TM gap above band 4 of a square photonic crystal of square rods, with plane group p4

Light in the plane of an infinite crystal obeys −∇²E = (2πν)² εE, for the field perpendicular to the plane, where ν is 1 over the vacuum wavelength. The cell is spanned by perpendicular vectors of length 1. With centres in fractional coordinates, ε = 16 in squares of side 0.2 (parallel to the axes) centred at (0.1, 0.35), (0.35, 0.9), (0.65, 0.1) and (0.9, 0.65); and ε = 2 elsewhere. Bound max ν₄(k) and min ν₅(k) over the Brillouin zone.

Bounds, including that on |k|, are rounded outwards (lower ones down, upper ones up). So are the percentages that bound gap/midgap, which come from the printed bounds on ν.

Wave vectors are listed in the reciprocal basis, so exp(2πi G·r) is periodic for integers G = (h, j), and |G|² = h² + j². The squares fill f = 4×0.2² ≈ 0.1600 of the cell. So ε has mean 4.240 and Fourier coefficients 14 × f F S, where F is the product of sin x/x at x = π × side × each Cartesian component of G, and S is the mean of exp(−2πi G·r) over the centres. These are the first few, with each entry calculated from unrounded values:

G | G² | F | S | coefficient
(1, 0) | 1 | 0.935 | 0.111 | 0.232
(1, 1) | 2 | 0.875 | −0.476 | −0.932
(2, 0) | 4 | 0.757 | 0 | 0
(2, 1) | 5 | 0.708 | −0.880 | −1.396
(1, 2) | 5 | 0.708 | 0.448 | 0.711
(2, 2) | 8 | 0.573 | −0.095 | −0.123
(3, 0) | 9 | 0.505 | 0.321 | 0.363

Write [g] for a function's matrix in the kept plane waves. Ritz's method, with [ε], gives upper bounds. By Cauchy–Schwarz, multiplication by a positive g is at least the operator that is [1/g]⁻¹ on those waves and 0 on the rest. Apply that to g = c − ε, with a constant c > 16. The omitted waves then decouple and see ε = c. So replacing [ε] by c − [1/g]⁻¹ gives lower bounds, so long as each omitted wave has |k + G|² ≥ cν².

Symmetry and time reversal leave 1/4 of the zone, a triangle with corners Γ = (0, 0), M = (1/2, 1/2) and M′ = (1/2, −1/2). There |k| ≤ 0.708, so c = (least omitted |G| − 0.708)²/0.67², rounded down, serves up to ν = 0.67. Where a coarse search puts the edges:

waves | next G² | c | ν₄ at (3/8, 1/8) | ν₅ at (1/2, 1/4) | time
13 | 5 | 5.2 | ≤ 0.459, no lower bound | ≤ 0.639, no lower bound | 3 ms
45 | 16 | 24.1 | [0.407, 0.435] | [0.564, 0.608] | 9 ms
137 | 45 | 80.2 | [0.4288, 0.4324] | [0.5970, 0.6007] | 38 ms
349 | 113 | 219 | [0.43135, 0.43206] | [0.59936, 0.60011] | 0.3 s

With 349 waves, the symmetry points and corners have:

k | vacuum ν² | ν₄ | ν₅
Γ | 0, 1 (×4) | [0.416, 0.417] | [0.629, 0.630]
X = (1/2, 0) | 1/4 (×2), 5/4 (×4) | [0.430, 0.431] | [0.607, 0.609]
M | 1/2 (×4), 5/2 (×8) | [0.380, 0.381] | [0.599, 0.601]

The quadratic form is convex in k. So on a triangle, the top Ritz value in the centre's four lowest states is greatest at a corner, and bounds ν₄ from above. Five triangles give ν₄ ≤ 0.4679:

corners | its ν there
Γ, (1/4, 1/4), (1/2, 0) | 0.4480, 0.4449, 0.4465
Γ, (1/2, 0), (1/4, −1/4) | 0.4465, 0.4535, 0.4436
(1/4, −1/4), (1/2, −1/4), M′ | 0.4477, 0.4173, 0.3872
(1/4, −1/4), (1/2, 0), (1/2, −1/4) | 0.4356, 0.4523, 0.4204
(1/4, 1/4), M, (1/2, 0) | 0.4396, 0.3975, 0.4679

For ν₅, take the lower-bound form, replace it by its tangent in k at the centre, and add a large penalty, of rank four, on its own four lowest states there. The least eigenvalue is then at most ν₅², and concave in k, so it's least at a corner. Five triangles give ν₅ ≥ 0.5716:

corners | its ν there
Γ, (1/4, 1/4), (1/2, 0) | 0.5950, 0.5933, 0.5837
Γ, (1/2, 0), (1/4, −1/4) | 0.5944, 0.5758, 0.5954
(1/4, −1/4), (1/2, −1/4), M′ | 0.5921, 0.5941, 0.5872
(1/4, −1/4), (1/2, 0), (1/2, −1/4) | 0.5948, 0.5861, 0.5929
(1/4, 1/4), M, (1/2, 0) | 0.5968, 0.5716, 0.5741

Now bisect the worst cell repeatedly, each half keeping its parent's bound if that is better.

triangles | max ν₄ ≤ | min ν₅ ≥ | gap/midgap ≥ | time
1 + 1 | 0.5186 | 0.4305 | not proved | 83 ms
5 + 5 | 0.4679 | 0.5716 | 19.9% | 0.5 s
20 + 20 | 0.4392 | 0.5925 | 29.7% | 2.0 s
80 + 80 | 0.4337 | 0.5985 | 31.9% | 7.8 s
240 + 240 | 0.4335 | 0.5989 | 32.0% | 26 s

So 0.4335 < ν < 0.5989 has no TM mode. Conversely ν₄ ≥ 0.4327 at (1/4, 5/32) and ν₅ ≤ 0.5997 at (7/16, 5/16), which encloses both edges and limits the ratio to 32.4%. Before rounding, the cutoff's uncertainty in those two levels makes up 95% of the enclosures' combined width. Those two Ritz states hold 88% and 50% of their electric energy where ε = 16.

TE modes fill this gap: band 2 runs from below 0.316 at X = (1/2, 0) to above 0.576 at Γ and band 4 runs from below 0.459 at M to above 0.634 at X = (1/2, 0).

With 145 waves and other sizes:

side | max ν₄ | min ν₅
0.17 | [0.463, 0.472] | [0.626, 0.632]
0.19 | [0.438, 0.446] | [0.605, 0.612]
0.21 | [0.418, 0.425] | [0.582, 0.589]
0.23 | [0.400, 0.406] | [0.554, 0.564]

Raising ε anywhere lowers every frequency, so 0.472 < ν < 0.554 stays free of TM modes even if each side errs independently by up to 0.03.